A sum of squares for a Heisenberg magnet on an infinite decorated chain of three sites per cell

Site i has spin sᵢ and spin vector Sᵢ (ħ = 1). H is the sum of h over all shifts of the site numbers by multiples of 3. Enclose the ground-state energy per cell, e₀, for
  (a) h = 5S₁·S₃ + 5S₂·S₃ + 5S₃·S₅ + S₃·S₆, with all spins 1/2
  (b) h = S₁·S₃ + S₂·S₃ + S₃·S₅ + S₃·S₆, with all spins 1/2

Bounds are rounded outwards (lower ones down, upper ones up). Percentages come from the rounded numbers as printed.

(a) The aim is to write the energy as a constant plus squares A†A, whose means cannot be negative. Write [i j] for 4Sᵢ·Sⱼ. For spins ½, [i j]² = 3 − 2[i j] and [i j][j k] + [j k][i j] = 2[i k]. H is unchanged by shifts. Average the ground state over them, and write ≃ between operators that then have equal means. Let K = 4h = 5[1 3] + 5[2 3] + 5[3 5] + [3 6], and take
  A₁ = 2[1 5] + [1 6]
    A₁² = 15 − 8[1 5] + 4[5 6] − 2[1 6] ≃ 15 − 8[1 5] + 4[2 3] − 2[1 6]
  A₂ = [1 2] − 2[2 5] − [2 6]
    A₂² = 18 − 2[1 2] − 4[1 5] − 2[1 6] − 8[2 5] + 4[5 6] − 2[2 6] ≃ 18 − 2[1 2] − 4[1 5] − 2[1 6] − 8[2 5] + 4[2 3] − 2[2 6]
  A₃ = 19 + 4[1 3] + 3[2 3] + 4[3 5] + [3 6]
    A₃² = 487 + 120[1 3] + 96[2 3] + 120[3 5] + 36[3 6] + 24[1 2] + 32[1 5] + 8[1 6] + 24[2 5] + 6[2 6] + 8[5 6] ≃ 487 + 120[1 3] + 104[2 3] + 120[3 5] + 36[3 6] + 24[1 2] + 32[1 5] + 8[1 6] + 24[2 5] + 6[2 6]
Let W = A₁² + 3A₂² + A₃², and compare it with the energy term by term:
operator | coefficient in W | in 24K
[1 3] | 120 | 120
[2 3] | 4 + 3·4 + 104 = 120 | 120
[3 5] | 120 | 120
[3 6] | 36 | 24
[1 5] | −8 + 3·(−4) + 32 = 12 | 0
[1 6] | −2 + 3·(−2) + 8 = 0 | 0
[1 2] | 3·(−2) + 24 = 18 | 0
[2 5] | 3·(−8) + 24 = 0 | 0
[2 6] | 3·(−2) + 6 = 0 | 0
1 | 15 + 3·18 + 487 = 556 | 0
So 24K ≃ W − 556 − 12[3 6] − 12[1 5] − 18[1 2]. As ⟨W⟩ ≥ 0 and each bracket is −3 or 1, 4e₀ ≥ (−556 − 12 − 12 − 18)/24 = −299/12 ≥ −24.9167.

For an upper bound, take the state, repeated every three sites, with
  S₁ + S₂ (spin 1) and S₃ coupled to spin 1/2 up, with scalar product −1 and ⟨S₁ᶻ⟩ = ⟨S₂ᶻ⟩ = 1/3, ⟨S₃ᶻ⟩ = −1/6
In a group of sites at its largest spin p, Sᵢ acts as sᵢ/p times the group's spin, and an inner bond gives sᵢsⱼ. The moments follow from a rule: if spins p and q are coupled to total spin S with Sᶻ = S, the first has the mean z component [S(S+1) + p(p+1) − q(q+1)]/(2S + 2). A bond between separate factors of the state gives ⟨Sᵢᶻ⟩⟨Sⱼᶻ⟩. This gives ⟨h⟩ = 5·(−1/2) + 5·(−1/2) + 5·(−1/6)·(1/3) + (−1/6)·(−1/6) = −21/4 = −5.25.

Hence −6.2292 ≤ e₀ ≤ −5.25, a gap of 19% of the trial energy's depth below the spectrum's mean (at 0). A ring of 12 sites gives −5.872 (uncertified).

(b) Average as before. Let K = 4h = [1 3] + [2 3] + [3 5] + [3 6], and take
  A₁ = 11 + 2[3 6] + 2[4 6] + 2[5 6] + [6 8]
    A₁² = 160 + 36[3 6] + 36[4 6] + 36[5 6] + 20[6 8] + 8[3 4] + 8[3 5] + 4[3 8] + 8[4 5] + 4[4 8] + 4[5 8] ≃ 160 + 36[3 6] + 36[1 3] + 36[2 3] + 28[3 5] + 8[3 4] + 4[3 8] + 8[1 2] + 4[1 5] + 4[2 5]
  A₂ = [3 4] + [4 5]
    A₂² = 6 − 2[3 4] + 2[3 5] − 2[4 5] ≃ 6 − 2[3 4] + 2[3 5] − 2[1 2]
  A₃ = [3 8] − [4 8] + [5 8]
    A₃² = 9 − 2[3 8] − 2[3 4] + 2[3 5] − 2[4 8] − 2[4 5] − 2[5 8] ≃ 9 − 2[3 8] − 2[3 4] + 2[3 5] − 2[1 5] − 2[1 2] − 2[2 5]
Let W = A₁² + 2A₂² + 2A₃²:
operator | in W | in 36K
[1 3] | 36 | 36
[2 3] | 36 | 36
[3 5] | 28 + 2·2 + 2·2 = 36 | 36
[3 6] | 36 | 36
[3 4] | 8 + 2·(−2) + 2·(−2) = 0 | 0
[3 8] | 4 + 2·(−2) = 0 | 0
[1 2] | 8 + 2·(−2) + 2·(−2) = 0 | 0
[1 5] | 4 + 2·(−2) = 0 | 0
[2 5] | 4 + 2·(−2) = 0 | 0
1 | 160 + 2·6 + 2·9 = 190 | 0
So 36K ≃ W − 190. As ⟨W⟩ ≥ 0, 4e₀ ≥ −95/18 ≥ −5.2778.

For an upper bound, take the state, repeated every three sites, with
  S₁ + S₂ (spin 1) and S₃ coupled to spin 1/2 up, with scalar product −1 and ⟨S₁ᶻ⟩ = ⟨S₂ᶻ⟩ = 1/3, ⟨S₃ᶻ⟩ = −1/6
This gives ⟨h⟩ = −1/2 − 1/2 + (−1/6)·(1/3) + (−1/6)·(−1/6) = −37/36 ≤ −1.0277.

Hence −1.3195 ≤ e₀ ≤ −1.0277, a gap of 28% of the trial energy's depth below the spectrum's mean (at 0). A ring of 12 sites gives −1.128.